Two qubits with YY coupling, and two modes with anisotropic and transverse coupling

With Pauli matrices X, Y, Z and untruncated oscillators a and b, in units of a's quantum,
H = 0.25Z₁ + 0.5Z₂ − 0.25Y₁Y₂ + a†a + 0.5b†b + [(0.4X₁ + 0.2iY₁)a† + h.c.] + 0.5X₂(b + b†).
Bound the ground energy E from below, by sums of squares and by constraints on the ground state's moments.

Bounds are rounded outwards (lower ones down, upper ones up). Gaps and percentages come from the printed numbers, unless stated otherwise.

H is real and commutes with Z₁Z₂(−1)^(a†a + b†b). A Ritz state with up to 10 quanta gives E ≤ −1.20805837, which is S ≈ 0.417 below the uncoupled level at −0.791. Dropping the squares A†A with A = 0.4X₁ + 0.2iY₁ + a and 0.5A†A with A = X₂ + b leaves −0.7 + 0.41Z₁ + 0.5Z₂ − 0.25Y₁Y₂, so E ≥ −1.6438, a gap of 1.0 S.

Any other squares A†A may be dropped too, if what remains acts on the qubits alone. Letting A combine a, a†, b, b† and qubit operators of the same symmetry gives −1.2717, closing 85% of that gap. Further terms in A, the best pair first, with the runners-up in brackets:
Z₂b and Z₂b†: −1.2377, 93% closed (in their place, the pair with Z₁a would reach about −1.2529 and that with Z₁Z₂b −1.2578).
Z₁a and Z₁a†: −1.2188, 98% closed (in their place, the pair with Z₁Z₂a would reach about −1.2314 and that with Y₁Y₂a −1.2369).

Pruned and rounded, such a certificate is H = R + Σ Qᵢⱼvᵢ†vⱼ, with Q positive semidefinite and given by its lower triangle:
v = (X₁, iY₁, X₂, iY₂, a, a†, b, b†, Z₂b, Z₂b†),
Q = [0.252; −0.125, 0.193; 0, 0.07, 0.234; 0.043, −0.125, −0.273, 0.459; 0.303, 0.098, 0.011, 0.03, 0.937; 0.097, −0.102, −0.011, 0.03, 0, 0.063; −0.003, 0.012, 0.042, −0.027, 0.001, −0.004, 0.012; 0.003, 0.012, 0.059, −0.045, 0.004, −0.001, 0.015, 0.02; −0.025, −0.039, −0.093, 0.331, −0.017, −0.01, 0.023, 0.018, 0.436; 0.025, −0.039, −0.075, 0.068, 0.01, 0.017, −0.018, −0.023, −0.015, 0.032].
Expanding reproduces H's terms with oscillators, for example:
X₁a: 0.303 + 0.097 = 0.4
iY₁a: −0.098 − 0.102 = −0.2
X₂b: 0.042 + 0.059 + 0.331 + 0.068 = 0.5
a†a: 0.937 + 0.063 = 1
b†b: 0.012 + 0.02 + 0.436 + 0.032 = 0.5
X₂a: 0.011 − 0.011 = 0
iY₂a: −0.03 + 0.03 = 0
X₁b: −0.003 + 0.003 = 0
iY₁b: −0.012 + 0.012 = 0
iY₂b: 0.093 − 0.075 + 0.027 − 0.045 = 0
What remains is R = −1.253, so E ≥ −1.253. This short version closes 90% of the first gap.

Allowing every A that is linear in the oscillators is the same as minimizing ⟨H⟩ over moments of degree 2 with all ⟨A†A⟩ ≥ 0, and gives −1.2184. An eigenstate also has ⟨[H, O]⟩ = 0, which that optimum violates. Of the most violated cases, these four gain most, with shares from unrounded bounds:
[H, X₂b] = −0.5 − 0.5X₂b + iY₂b + 0.5iY₁Z₂b has the mean 0.038. Imposed alone, it closes 17% of what is left.
[H, Z₁X₂b] = −0.5Z₁ − 0.5Z₁X₂b + iZ₁Y₂b + 0.4(X₁X₂ab − X₁X₂a†b) − 0.8i(Y₁X₂ab + Y₁X₂a†b) has the mean −0.029. Imposed alone, it closes 9.2% of what is left.
[H, iY₂b] = −0.5Z₂ + X₂b − 0.5iY₂b − Z₂b² − Z₂b†b has the mean 0.038. Imposed alone, it closes 1.6% of what is left.
[H, iZ₁Y₂b] = −0.5Z₁Z₂ + 0.5X₁b + Z₁X₂b − 0.5iZ₁Y₂b + 0.4i(X₁Y₂ab − X₁Y₂a†b) + 0.8(Y₁Y₂ab + Y₁Y₂a†b) − Z₁Z₂b² − Z₁Z₂b†b has the mean −0.030. Imposed alone, it closes under 1% of what is left.
A ground state has ⟨O†[H, O]⟩ ≥ 0 as well, since O cannot lower its energy. The cases that limit the fourth moments are
O = a²: ⟨0.8X₁a†²a + 0.4iY₁a†²a + 2a†²a²⟩ ≤ 0.
O = ab: ⟨0.5X₂a†b†a + 0.4X₁a†b†b + 0.2iY₁a†b†b + 1.5a†b†ab⟩ ≤ 0.
O = b²: ⟨X₂b†²b + b†²b²⟩ ≤ 0.

In the table O runs over the products whose commutator fits the degree, and ⟨Oᵢ†[H, Oⱼ]⟩ is a positive matrix.
constraints | moments | lower bound | gap/S | time
degree 2: squares | 65 | −1.2184 | 0.025 | 10 ms
and [H, O] | 65 | −1.2120 | 0.0095 | 10 ms
and O†[H, O] | 65 | −1.2120 | 0.0095 | 30 ms
degree 4: squares alone | 291 | −1.2184 | 0.025 | 0.2 s
and O†[H, O] for O = a², ab, b² | 291 | −1.20852 | 0.0011 | 0.1 s
and [H, O] | 291 | −1.20821 | 3.6e-4 | 0.2 s
and O†[H, O] | 291 | −1.20805851 | 3.4e-7 | 0.8 s
Squares of degree 4 alone gain nothing, as their quartic terms cannot cancel. The solver's residuals are bounded with the ground state's ‖aᵏψ‖ ≤ 0.6ᵏ and ‖bᵏψ‖ ≤ 1, which follow from taking those powers for O. Maximizing ⟨H⟩ under the last row's constraints gives E ≤ −1.2080574 with no trial state.

With ⟨H⟩ held below the Ritz bound, the sixth row encloses these moments of the equal mixture of ground states:
moment | first row's optimum (uncertified) | proved
⟨Z₁⟩ | −0.757 | [−0.7567, −0.7561]
⟨Z₂⟩ | −0.654 | [−0.679, −0.676]
⟨Y₁Y₂⟩ | 0.190 | [0.1957, 0.1962]
⟨X₁a⟩ | −0.337 | [−0.3342, −0.3339]
⟨iY₁a⟩ | 0.292 | [0.2926, 0.2930]
⟨X₂b⟩ | −0.615 | [−0.552, −0.549]
⟨a²⟩ | 0.076 | [0.0750, 0.0752]
⟨a†a⟩ | 0.118 | [0.1170, 0.1173]
⟨b†b⟩ | 0.456 | [0.371, 0.374]